Proving Temple's hypothesis for ¹A₁, ³B₂ and ¹B₂ in two electrons on three charges 2/3 (isosceles triangle with apex angle 120°, R = 2 bohr)

Two electrons move in the continuum around fixed point charges: X(1) and X(3) are each a distance R from X(2), at an angle of 120°, where R = 2. In atomic units Ĥ = h₁ + h₂ + 1/r₁₂, with h = −∇²/2 − (2/3)/r_X(1) − (2/3)/r_X(2) − (2/3)/r_X(3). Energies omit the Coulomb energy among the centres, 2·(4/9)/2 + (4/9)/3.464 ≈ 0.573. The point group is C2v, with X(1) at (0, 1.73, −0.33), X(2) at (0, 0, 0.67) and X(3) at (0, −1.73, −0.33). In each of the sectors ¹A₁ (totally symmetric), ³B₂ (transforming like y) and ¹B₂, the levels are E₀ ≤ E₁ ≤ …, with each multiplet counted once. How much repulsion must a bound on E₁ keep for Temple's inequality to bound E₀?

Bounds are rounded outwards (lower ones and ρ down, upper ones up). Gaps and widths come from the printed numbers, and the gaps are rounded up.

For a normalized ψ of K symmetrized correlated Gaussians, λ = ⟨Ĥ⟩ is an upper bound and r = (Ĥ − λ)ψ is the residual. If λ < ρ ≤ E₁, then (Ĥ − E₀)(Ĥ − ρ) ≥ 0, which gives Temple's E₀ ≥ λ − ‖r‖²/(ρ − λ). Even with half its kinetic energy, h is certified to stay above −1.18. So with T the electrons' kinetic energy and any s > 0, Ĥ + c ≥ (T + s)/2 for c = 2.36 + s/2. Dividing the product by Ĥ + c discounts the residual's short wavelengths, and gives the weighted bound E₀ ≥ λ − μ(ρ + c)/(ρ − λ) for a certified μ ≥ 2⟨r|(T + s)⁻¹|r⟩. Both norms are rounded up far enough to cover the rounding of λ.

The states of h below −0.095 are counted by the eigenvalues above 1 of its Birman–Schwinger kernel. Expanding that in 1518 Sturmians, with a bound on the rest, shows that eigenvalue number 31 is at most 0.958, so there are only 30: 13×a₁ + 7×b₂ + 7×b₁ + 3×a₂. Gaussian orbitals |i⟩ approximate those, and 5×a₁ + 2×b₂ + a₂ + 2×b₁ more allow for correlation. Bounds on their residuals prove h ≥ Σ eᵢ|i⟩⟨i| − 0.095(1 − P), where P projects on all 40. These are the main ones used below, with their radius about the centre of charge, their mean inverse distance from each kind of centre (which shows where they sit) and their e:

orbital | √⟨r²⟩ | ⟨1/r_X(1)⟩ | ⟨1/r_X(2)⟩ | e
1a₁ | 1.88 | 0.56 | 0.78 | −0.8773
1b₂ | 2.73 | 0.58 | 0.43 | −0.5710
2a₁ | 3.27 | 0.36 | 0.46 | −0.4240
3a₁ | 4.8 | 0.26 | 0.33 | −0.3256
4a₁ | 5.0 | 0.29 | 0.26 | −0.2528
2b₂ | 6.0 | 0.23 | 0.22 | −0.2327
3b₂ | 6.2 | 0.22 | 0.21 | −0.2257
5a₁ | 6.1 | 0.19 | 0.20 | −0.2071
6a₁ | 7.5 | 0.18 | 0.20 | −0.1977
4b₂ | 10 | 0.13 | 0.13 | −0.1290
5b₂ | 11 | 0.13 | 0.13 | −0.1282
6b₂ | 12 | 0.12 | 0.12 | −0.1255
7b₂ | 9.7 | 0.12 | 0.12 | −0.1251

Without repulsion a configuration has its bare energy, the sum of its e. A state with an electron outside P is only known to lie above −0.8773 − 0.095 = −0.9723, a ceiling on every bound from these orbitals. Bazley's projection restores part of the repulsion: by Cauchy–Schwarz, 1/r₁₂ is at least the operator that is (Q r₁₂ Q)⁻¹ on a set Q of configurations and 0 elsewhere, so that replacement lowers every level. A bound is set either by an eigenvalue of the matrix inside Q or by something left outside. Q starts from the lowest two configurations. Each later step adds the lowest one outside if that holds the bound down, and otherwise the one that gains most at that step. The first few give a certificate: with their bare energies D on a diagonal and a rounded matrix M ≥ Q r₁₂ Q, completing squares in D + M⁻¹ − x leaves as many negative ones as there are eigenvalues below x. That is done with the exact M⁻¹ and shown rounded, without terms under 0.0005, and rounding M and x can leave it a little below the table's row for the same configurations. The conclusions use each table's last row, and not these short certificates. Each table also shows how far below λ the two bounds on E₀ fall with that ρ, rounded up.

¹A₁ has 18·19/2 (a₁⊗a₁) + 9·10/2 (b₂⊗b₂) + 9·10/2 (b₁⊗b₁) + 4·5/2 (a₂⊗a₂) = 271 configurations. With K = 256 (76 s), λ = −1.29724403, ‖r‖² = 0.00166, s = 0.5, c = 2.61 and μ = 4.18×10⁻⁷.

added to Q | its bare energy | ρ set by | ρ | ρ − λ | Temple gap | weighted gap
nothing |  | 1a₁ 2a₁ | −1.302 | −0.00475597 | no bound | no bound
(1a₁)² | −0.8773 − 0.8773 = −1.7546 | 1a₁ 2a₁ | −1.302 | −0.00475597 | no bound | no bound
1a₁ 2a₁ | −0.8773 − 0.4240 = −1.3013 | 1a₁ 3a₁ | −1.203 | 0.09424403 | 0.0177 | 0.00000625
1a₁ 3a₁ | −0.8773 − 0.3256 = −1.2029 | (1b₂)² | −1.142 | 0.15524403 | 0.0107 | 0.00000396
(1b₂)² | −0.5710 − 0.5710 = −1.1420 | 1a₁ 4a₁ | −1.131 | 0.16624403 | 0.00999 | 0.00000372
1a₁ 4a₁ | −0.8773 − 0.2528 = −1.1301 | 1a₁ 5a₁ | −1.085 | 0.21224403 | 0.00783 | 0.00000301
1a₁ 5a₁ | −0.8773 − 0.2071 = −1.0844 | 1a₁ 6a₁ | −1.075 | 0.22224403 | 0.00747 | 0.00000289
all 271 |  | Q's matrix | −0.994 | 0.30324403 | 0.00548 | 0.00000223

In this order it takes two configurations to lift ρ above λ. For the first three, with x = −0.986:

rows of M | rows of M⁻¹, to four decimals | diagonal of D + M⁻¹ − x
2.42  −0.23  −0.64 | 0.4313  0.0292  0.0579 | −0.3373
−0.23  3.20  0.10 | 0.0292  0.3147  −0.0027 | −0.0006
−0.64  0.10  4.72 | 0.0579  −0.0027  0.2198 | 0.0029

The quadratic form is about −0.337(v₁ − 0.087v₂ − 0.172v₃)² + 0.0128(v₃ + 0.180v₂)² + 0.0015v₂². Outside Q nothing is below (1b₂)² at −1.1420, so E₁ ≥ −1.142.

³B₂ has 18·9 (a₁⊗b₂) + 9·4 (b₁⊗a₂) = 198 configurations. With K = 256 (81 s), λ = −1.14654829, ‖r‖² = 0.00180, s = 0.5, c = 2.61 and μ = 4.71×10⁻⁷.

added to Q | its bare energy | ρ set by | ρ | ρ − λ | Temple gap | weighted gap
nothing |  | 1a₁ 2b₂ | −1.110 | 0.03654829 | 0.0493 | 0.00001934
1a₁ 1b₂ | −0.8773 − 0.5710 = −1.4483 | 1a₁ 2b₂ | −1.110 | 0.03654829 | 0.0493 | 0.00001934
1a₁ 2b₂ | −0.8773 − 0.2327 = −1.1100 | 1a₁ 3b₂ | −1.103 | 0.04354829 | 0.0414 | 0.00001630
1a₁ 3b₂ | −0.8773 − 0.2257 = −1.1030 | 1a₁ 4b₂ | −1.007 | 0.13954829 | 0.0129 | 0.00000542
1a₁ 4b₂ | −0.8773 − 0.1290 = −1.0063 | 1a₁ 5b₂ | −1.006 | 0.14054829 | 0.0129 | 0.00000538
1a₁ 5b₂ | −0.8773 − 0.1282 = −1.0055 | 1a₁ 6b₂ | −1.003 | 0.14354829 | 0.0126 | 0.00000528
1a₁ 6b₂ | −0.8773 − 0.1255 = −1.0028 | 1a₁ 7b₂ | −1.003 | 0.14354829 | 0.0126 | 0.00000528
all 198 |  | ceiling | −0.973 | 0.17354829 | 0.0104 | 0.00000445

Dropping the repulsion already gives ρ > λ. For the first three, with x = −0.949:

rows of M | rows of M⁻¹, to four decimals | diagonal of D + M⁻¹ − x
3.56  −0.39  0.41 | 0.2848  0.0172  −0.0176 | −0.2145
−0.39  5.86  −0.57 | 0.0172  0.1733  0.0151 | 0.0123
0.41  −0.57  6.07 | −0.0176  0.0151  0.1674 | 0.0134

The quadratic form is about −0.214(v₁ − 0.080v₂ + 0.082v₃)² + 0.0148(v₃ + 0.925v₂)² + 0.0010v₂². Outside Q nothing is below 1a₁ 4b₂ at −1.0063, so E₁ ≥ −1.0063.

¹B₂ has 18·9 (a₁⊗b₂) + 9·4 (b₁⊗a₂) = 198 configurations. With K = 256 (81 s), λ = −1.0347522, ‖r‖² = 0.00237, s = 0.5, c = 2.61 and μ = 1.01×10⁻⁶.

added to Q | its bare energy | ρ set by | ρ | ρ − λ | Temple gap | weighted gap
nothing |  | 1a₁ 2b₂ | −1.110 | −0.0752478 | no bound | no bound
1a₁ 1b₂ | −0.8773 − 0.5710 = −1.4483 | 1a₁ 3b₂ | −1.103 | −0.0682478 | no bound | no bound
1a₁ 2b₂ | −0.8773 − 0.2327 = −1.1100 | Q's matrix | −1.056 | −0.0212478 | no bound | no bound
1a₁ 3b₂ | −0.8773 − 0.2257 = −1.1030 | 1a₁ 4b₂ | −1.007 | 0.0277522 | 0.0854 | 0.0000584
1a₁ 4b₂ | −0.8773 − 0.1290 = −1.0063 | 1a₁ 5b₂ | −1.006 | 0.0287522 | 0.0825 | 0.0000564
1a₁ 5b₂ | −0.8773 − 0.1282 = −1.0055 | 1a₁ 6b₂ | −1.003 | 0.0317522 | 0.0747 | 0.0000512
1a₁ 6b₂ | −0.8773 − 0.1255 = −1.0028 | 1a₁ 7b₂ | −1.003 | 0.0317522 | 0.0747 | 0.0000512
all 198 |  | ceiling | −0.973 | 0.0617522 | 0.0384 | 0.0000268

In this order it takes three configurations to lift ρ above λ. For the first three, with x = −0.931:

rows of M | rows of M⁻¹, to four decimals | diagonal of D + M⁻¹ − x
2.54  −0.47  0.55 | 0.4066  0.0294  −0.0343 | −0.1107
−0.47  5.83  −0.57 | 0.0294  0.1753  0.0139 | −0.0037
0.55  −0.57  6.03 | −0.0343  0.0139  0.1703 | −0.0017

The quadratic form is about −0.111(v₁ − 0.266v₂ + 0.310v₃)² + 0.0089(v₃ + 0.535v₂)² + 0.0015v₂². Outside Q nothing is below 1a₁ 4b₂ at −1.0063, so E₁ ≥ −1.0063.

Below, E₀ is enclosed by λ and the smallest gap. Separate Ritz calculations bound E₁ from above. The width of E₀'s enclosure is given relative to the ionization energy (the ion's ground energy, from a separate trial function, less this level's upper bound: −0.877 + 1.297 = 0.420 for ¹A₁, −0.877 + 1.146 = 0.269 for ³B₂, −0.877 + 1.034 = 0.157 for ¹B₂).

sector | leading configurations of E₀ → E₁ (uncertified) | E₀ | width | E₁ | E₁ − E₀
¹A₁ | (1a₁)² (88%) → 1a₁ 2a₁ (53%) | [−1.29724626, −1.29724403] | 0.00053% | [−0.994, −0.989] | [0.303, 0.309]
³B₂ | 1a₁ 1b₂ (95%) → not identified | [−1.14655274, −1.14654829] | 0.0017% | [−0.973, −0.952] | [0.173, 0.195]
¹B₂ | 1a₁ 1b₂ (68%) → not identified | [−1.0347790, −1.0347522] | 0.017% | [−0.973, −0.940] | [0.061, 0.095]

The second Ritz value of ψ's Gaussians, −0.975 in ¹A₁ and −0.946 in ³B₂, is above E₁ and would be a false ρ. The lowest triplet is ³B₂, as the same methods give ³A₁ ≥ −1.0277, ³B₁ ≥ −1.0078 and at least −0.9723 in every other sector.